The anatomy of a DQG certificate for AlH₂ with H1–Al–H2 at 150°, (5e, 6o)

The model geometry is C2v, with these bond lengths in Å: each Al–H 1.61. Angle: H1–Al–H2 118°. From there the angle H1–Al–H2 is set to 150°. H is the Coulomb Hamiltonian of 5 electrons in the 6 natural orbitals of a ²A₁ CASSCF/cc-pVDZ solution, with 5 inner orbitals (3 a₁, 1 b₁, 1 b₂) kept full. This finite model is defined by its integrals in double precision, and its lower bounds say nothing about the continuum.

Orbitals (C2v labels; main atomic weights):
1 (a₁): σ(Al–H); H 1s 50%, Al 3s 47%
2 (b₂): σ(Al–H); H 1s 58%, Al 3p 41%
3 (a₁): on Al; Al 3p 67%, Al 3s 23%
4 (a₁): σ*(Al–H); H 1s 41%, Al 3s 29%
5 (b₂): σ*(Al–H); Al 3p 52%, H 1s 39%
6 (b₁): Al 3pπ

The determinant Φ with occupations |221000⟩ and unpaired spins up lies at −243.0087 hartree. E is H's lowest doublet eigenvalue, in millihartree (mEh) from there, and −E will be called the correlation energy. Which spin and symmetry blocks of the D, Q and G conditions carry the lower bound, and which squares hold its slack?

Energy bounds are rounded outwards (lower ones down, upper ones up). The gaps and percentages that follow come from the printed numbers, except the channels' shares in Φ and Ψ, which are rounded to add up to 100%.

⟨H⟩ is linear in the one- and two-electron density matrices (the moments), so its minimum under conditions that every state obeys is a lower bound, here certified in interval arithmetic. The minimizing moments are called the optimum. With annihilators a, occupations n = a†a and their total N, ⟨B†B⟩ ≥ 0 for any linear combination B of monomials aa (D), a†a† (Q) or a†a (G). For aaa (T1) or a†aa (T2), the three-electron terms cancel in ⟨B†B + BB†⟩ ≥ 0. T2′ is ⟨B†B + CC†⟩ ≥ 0, where C is of type a†aa and B adds single annihilators to it. The moments are averaged over the doublet (Φ's and Ψ's below, too), and obey the sum rules ⟨S²⟩ = 3/4 and ⟨X(N − 5)⟩ = 0 for X = 1 or a†a. So the 5 electrons form 4 singlet and 6 triplet pairs, and the 7 holes 15/2 and 27/2. The singlet operators are P(p,q) = (a_p↑a_q↓ + a_q↑a_p↓)/√2, P(p,p) = a_p↑a_p↓ and C(p,q) = (a†_p↑a_q↑ + a†_p↓a_q↓)/√2, and the triplets are represented by R(p,q) = a_p↑a_q↑ and M(p,q) = a†_p↑a_q↓. Each condition thus splits into a singlet and a triplet channel, which are matrices with a row for each operator.

Full CI (59 ²A₁ functions) gives a state Ψ with the leading weights |221000⟩ 0.966, |111110⟩ 0.0085, |201200⟩ 0.0070, |120002⟩ 0.0039, |021200⟩ 0.0037, |202100⟩ 0.0020 and occupations 1.972, 1.966, 0.996, 0.037, 0.017, 0.012. Ψ proves E ≤ −35.2892 and is numerically exact, so a lower bound's gap to that is its own slack. DQG gives E ≥ −41.80 in 0.05 s, a gap of 6.5108 mEh, or 18% of the correlation energy.

The multipliers found write H − L = Σ w B†B, with L the bound and w ≥ 0 in mEh, up to the sum rules and the spin average. So in Φ the squares add up to −L = 41.8 mEh. These are the largest, with the leading terms of each normalized B (all such details are uncertified).
block | terms of B that annihilate Φ | its other terms | w | ⟨B†B⟩ in Φ | product
G triplet B₂ | 0.70 M(1,5) + 0.53 M(2,4) − 0.36 M(4,5) + … | −0.09 M(4,2) + 0.06 M(3,2) − 0.05 M(5,1) | 674 | 0.013 | 8.76
G triplet A₁ | 0.73 M(2,5) + 0.57 M(1,4) − 0.18 M(4,4) + … | −0.07 M(4,3) − 0.07 M(4,1) − 0.06 M(5,2) + 0.02 M(3,1) + … | 666 | 0.012 | 7.99
D singlet A₁ | 0.95 P(6,6) + 0.20 P(3,3) + … | −0.12 P(1,3) + 0.08 P(1,1) + 0.03 P(2,2) | 284 | 0.015 | 4.26
D singlet A₁ | 0.64 P(2,5) − 0.43 P(5,5) − 0.42 P(4,4) + … | −0.07 P(2,2) − 0.05 P(1,1) − 0.04 P(1,3) | 527 | 0.0075 | 3.95
That is 60% of the sum.

In Ψ they add up to the gap, and the bound would be exact if every B annihilated Ψ. These are the largest there.
block | terms of B that annihilate Φ | its other terms | w | ⟨B†B⟩ in Ψ | product
G singlet B₂ | 0.56 C(4,5) + 0.52 C(1,2) + 0.40 C(2,1) + … | −0.04 C(4,2) − 0.03 C(5,3) − 0.01 C(5,1) + 0.01 C(3,2) | 636 | 0.0013 | 0.827
G triplet A₁ | 0.59 M(1,1) − 0.46 M(5,5) − 0.39 M(2,5) + … | −0.03 M(3,1) + 0.02 M(3,3) + 0.02 M(4,3) + 0.01 M(4,1) + … | 166 | 0.0039 | 0.647
D singlet A₁ | 0.95 P(6,6) + 0.20 P(3,3) + … | −0.12 P(1,3) + 0.08 P(1,1) + 0.03 P(2,2) | 284 | 0.0020 | 0.568
G triplet A₁ | 0.73 M(2,5) + 0.57 M(1,4) − 0.18 M(4,4) + … | −0.07 M(4,3) − 0.07 M(4,1) − 0.06 M(5,2) + 0.02 M(3,1) + … | 666 | 0.00065 | 0.433
That is 38% of the sum.

Each channel's share of those two sums, over all its squares before rounding, and the bound without it:
channel | rows | in Φ | in Ψ | E ≥ without it | factor on the gap
D singlet | 21 | 28% | 19% | −50.89 | ×2.40
D triplet | 15 | < 1% | 3% | −42.18 | ×1.06
Q singlet | 21 | 14% | 14% | −43.81 | ×1.31
Q triplet | 15 | < 1% | < 1% | −41.80 | ×1.00
G singlet | 36 | 17% | 29% | −52.71 | ×2.68
G triplet | 36 | 41% | 35% | −47.39 | ×1.86

Without the G singlet, the optimum violates G, for example on orbitals 1, 2 [σ(Al–H)] and 4, 5 [σ*(Al–H)]. Take B₁ = a†₂↑a₁↑ and B₂ = a†₄↑a₅↑.
rounded mean of | Ψ | optimum
B₁†B₁ = n₁↑(1−n₂↑) = n₁↑ − n₁↑n₂↑ | 0.017 | 0.007
B₂†B₂ = (1−n₄↑)n₅↑ = n₅↑ − n₄↑n₅↑ | 0.008 | 0.002
B₁†B₂ = a†₁↑a₂↑a†₄↑a₅↑ = a†₁↑a†₄↑a₅↑a₂↑ | −0.005 | −0.011
In the last column the cross term's size exceeds the Cauchy–Schwarz limit √(0.007×0.002) = 0.004. For B = B₁ + B₂, ⟨B†B⟩ = 0.007 + 0.002 − 2×0.011 = −0.013, against 0.015 in Ψ.

Without the D singlet, the optimum violates D, for example on orbitals 3 [on Al] and 6 [Al 3pπ]. Take B₁ = a₆↓a₆↑ and B₂ = a₃↓a₃↑.
rounded mean of | Ψ | optimum
B₁†B₁ = n₆↑n₆↓ | 0.006 | 0.002
B₂†B₂ = n₃↑n₃↓ | 0.003 | −0.024
B₁†B₂ = a†₆↑a†₆↓a₃↓a₃↑ | −0.001 | −0.103
The last column's −0.024 for B₂ is already impossible, and the cross term makes it worse. For B = B₁ + B₂, ⟨B†B⟩ = 0.002 − 0.024 − 2×0.103 = −0.228, against 0.007 in Ψ.

Without the G triplet, the optimum violates G, for example on orbital 1 [σ(Al–H)]. For B = a†₁↑a₁↓, B†B = (1−n₁↑)n₁↓ = n₁↓ − n₁↑n₁↓ has the mean 0.008 in Ψ, but −0.011 in that optimum.

Without the Q singlet, the optimum violates Q, for example on orbitals 1 [σ(Al–H)] and 3 [on Al]. Take B₁ = a†₃↑a†₃↓ and B₂ = a†₁↑a†₁↓.
rounded mean of | Ψ | optimum
B₁†B₁ = (1−n₃↑)(1−n₃↓) = 1 − n₃↑ − n₃↓ + n₃↑n₃↓ | 0.007 | 0.021
B₂†B₂ = (1−n₁↑)(1−n₁↓) = 1 − n₁↑ − n₁↓ + n₁↑n₁↓ | 0.007 | 0.017
B₁†B₂ = a₃↓a₃↑a†₁↑a†₁↓ = a†₁↑a†₁↓a₃↓a₃↑ | 0.000 | −0.042
In the last column the cross term's size exceeds the Cauchy–Schwarz limit √(0.021×0.017) = 0.019. For B = B₁ + B₂, ⟨B†B⟩ = 0.021 + 0.017 − 2×0.042 = −0.046, against 0.014 in Ψ.

Without the D triplet, the optimum violates D, for example on orbitals 1, 2 [σ(Al–H)] and 4, 5 [σ*(Al–H)]. Take B₁ = a₄↑a₁↑ and B₂ = a₅↑a₂↑.
rounded mean of | Ψ | optimum
B₁†B₁ = n₁↑n₄↑ | 0.0115 | 0.0097
B₂†B₂ = n₂↑n₅↑ | 0.0035 | 0.0008
B₁†B₂ = a†₁↑a†₄↑a₅↑a₂↑ | −0.0055 | −0.0044
In the last column the cross term's size exceeds the Cauchy–Schwarz limit √(0.0097×0.0008) = 0.0028. For B = B₁ + 2B₂, ⟨B†B⟩ = 0.0097 + 4×0.0008 − 4×0.0044 = −0.0047, against 0.0035 in Ψ.

Dropping a single symmetry block of G gives these lower bounds, and factors on the gap.
symmetry | rows | singlet | triplet
A₁ | 14 | −45.66 (×1.59) | −46.73 (×1.76)
A₂ | 4 | −41.80 (×1.00) | −41.80 (×1.00)
B₁ | 6 | −41.81 (×1.00) | −41.82 (×1.00)
B₂ | 12 | −47.46 (×1.87) | −43.52 (×1.26)

Adding three-index channels to DQG, one at a time:
added | rows | E ≥ | gap closed | seconds
T1 doublet | 70 | −37.91 | 60% | 0.05
T1 quartet | 20 | −40.86 | 14% | 0.04
T2′ doublet | 222 | −35.4658 | 97% | 0.2
T2′ quartet | 90 | −38.19 | 55% | 0.06
all four | 402 | −35.4231 | 98% | 0.3